Sum-rule bounds on the polarizability of fluoramine

Fluoramine, NH₂F, has the mirror plane yz, with z pointing from N to F and the NH₂ bisector tilted by ω from −z towards +y. It has N–H = 1.03 Å, N–F = 1.42 Å, ∠HNH = 104° and ω = 70°. Ĥ is the Coulomb Hamiltonian of 8 electrons (10 more are frozen) in 8 orbitals: 5a′² 6a′² 2a″² 7a′² of Hartree–Fock (RHF) in aug-cc-pVDZ, and the 4 virtual combinations spanning their coupled response to an electric field along z. Its rounded integrals define a finite-basis problem, not the continuum one. Energies are in Eh, with totals counted from E(RHF) = −154.988 Eh. The Fock levels are 5a′ −0.706 (66% on F), 6a′ −0.663 (75% on F), 2a″ −0.586 (61% on F), 7a′ −0.470 (76% on N), v₁ 0.226, v₂ 0.440, v₃ 0.469 and v₄ 0.664. Percentages are uncertified weights of orbitals on sets of like atoms and, below, of vectors in excitations i → a of the RHF determinant (only the largest are listed).

ψ is the lowest of 924 ¹A′ states (in Cs). An excited state n, at ω above it, has strength s = |⟨n|Z|ψ⟩|², where Z sums the electrons' coordinates. Bound α_zz = 2Σs/ω in atomic units, from the sums m_k = Σsωᵏ, which are expectation values in ψ, and a sharp floor under ω. Bounds are rounded outwards. Widths are taken from the printed bounds; other table entries, intermediate steps and diagnostics use unrounded values.

Z takes ψ into 923 excited ¹A′ states, as 34% 6a′ → v₁, 21% 5a′ → v₁ and 17% 2a″ → v₃. The lowest (95% 7a′ → v₁) has ω ≥ Δ = 0.297. Both ψ and Δ come from an untimed diagonalization, and are then verified. The sums are m₀ = 4.70134, m₁ = 3.05775, m₂ = 2.07514 and m₃ = 1.50948. Putting every ω at Δ gives Unsöld's α_zz ≤ 2m₀/Δ = 9.4027/0.297 ≈ 31.7. The mean is a₁ = m₁/m₀ = 0.65040, so by convexity α_zz ≥ 9.4027/0.65040 ≈ 14.4. With the variance b₁² = m₂/m₀ − a₁² ≈ 0.01837, the worst case is a 2×2 matrix with elements a₁, b₁ and a* that has one level at Δ. That needs a* = 0.297 + 0.01837/(0.65040 − 0.297) ≈ 0.3490, so α_zz ≤ 9.4027/(0.65040 − 0.01837/0.3490) ≈ 15.8. From m₃ the true element is a₂ ≈ 1.200, and 9.4027/(0.65040 − 0.01837/1.200) ≈ 14.80 is a lower bound again. In general the sums through m_2k fix k Lanczos steps, and α_zz = 2m₀/(a₁ − b₁²/(a₂ − b₂²/…)). As the derivatives of 1/ω alternate in sign, this is too low when cut off after a_k (Gauss), and too high when closed by the a* that puts a pole at Δ (Radau):
k | a_k | b_k | a* | α_zz ≥ | ≤ | width/middle
1 | 0.6504 | 0.1355 | 0.3490 | 14.4 | 15.8 | 9.3%
2 | 1.200 | 0.6146 | 0.7410 | 14.80 | 15.08 | 1.9%
3 | 1.479 | 0.7870 | 1.136 | 14.902 | 14.990 | 0.59%
4 | 2.195 | 1.143 | 1.532 | 14.933 | 14.968 | 0.23%
5 | 2.547 | 1.362 | 2.125 | 14.947 | 14.962 | 0.10%
6 | 3.042 | 1.367 | 2.336 | 14.9554 | 14.9605 | 0.034%
7 | 3.655 | 1.949 | 3.179 | 14.9580 | 14.9601 | 0.014%

The 7 steps take 7 ms. At k = 2, Gauss puts the rounded strengths 4.459 at 0.619 and 0.243 at 1.231, and Radau 0.226 at 0.297, 4.416 at 0.655 and 0.059 at 1.639. The uncertified spectrum's main lines are 2.51 at 0.605 (58% 7a′ → v₂), 0.786 at 0.617 (31% 7a′ → v₂) and 1.04 at 0.763 (91% 2a″ → v₃). Radau's pole at Δ gives 10% of its bound, and the real level 4.0% of α_zz. The upper side has 43% of the unrounded slack. The oscillator strengths sum to 2m₁ = 6.12, against 8 active electrons.

For comparison, coupled Hartree–Fock with all electrons and all of aug-cc-pVDZ gives α_zz = 16.6 (uncertified). At a frequency ν < 0.297, 2/ω becomes 1/(ω − ν) + 1/(ω + ν). At k = 7, the ν² coefficient of α_zz lies in [42.94, 43.23], and α_zz(ν) in:
ν | k = 1 | k = 2 | k = 7
0.089 | [14.7, 16.4] | [15.11, 15.48] | [15.3089, 15.3141]
0.18 | [15.6, 19.0] | [16.14, 17.06] | [16.564, 16.602]
0.27 | [17.4, 37.1] | [18.2, 25.1] | [19.9, 21.2]

Changing N–F from 1.42 Å, with new orbitals:
N–F | Δ | m₀ | a₁ | b₁ | α_zz at k = 1 | at k = 7
1.20 Å | 0.419 | 4.357 | 0.7683 | 0.119 | [11.34, 11.82] | [11.5917, 11.5922]
1.70 Å | 0.189 | 4.528 | 0.4485 | 0.154 | [20.1, 25.0] | [21.643, 21.670]
1.90 Å | 0.141 | 4.458 | 0.3450 | 0.150 | [25.8, 35.0] | [28.326, 28.411]
2.30 Å | 0.067 | 4.164 | 0.2328 | 0.159 | [35.7, 71.0] | [42.21, 42.48]

So α_zz rises at each step from 1.20 Å to 2.30 Å.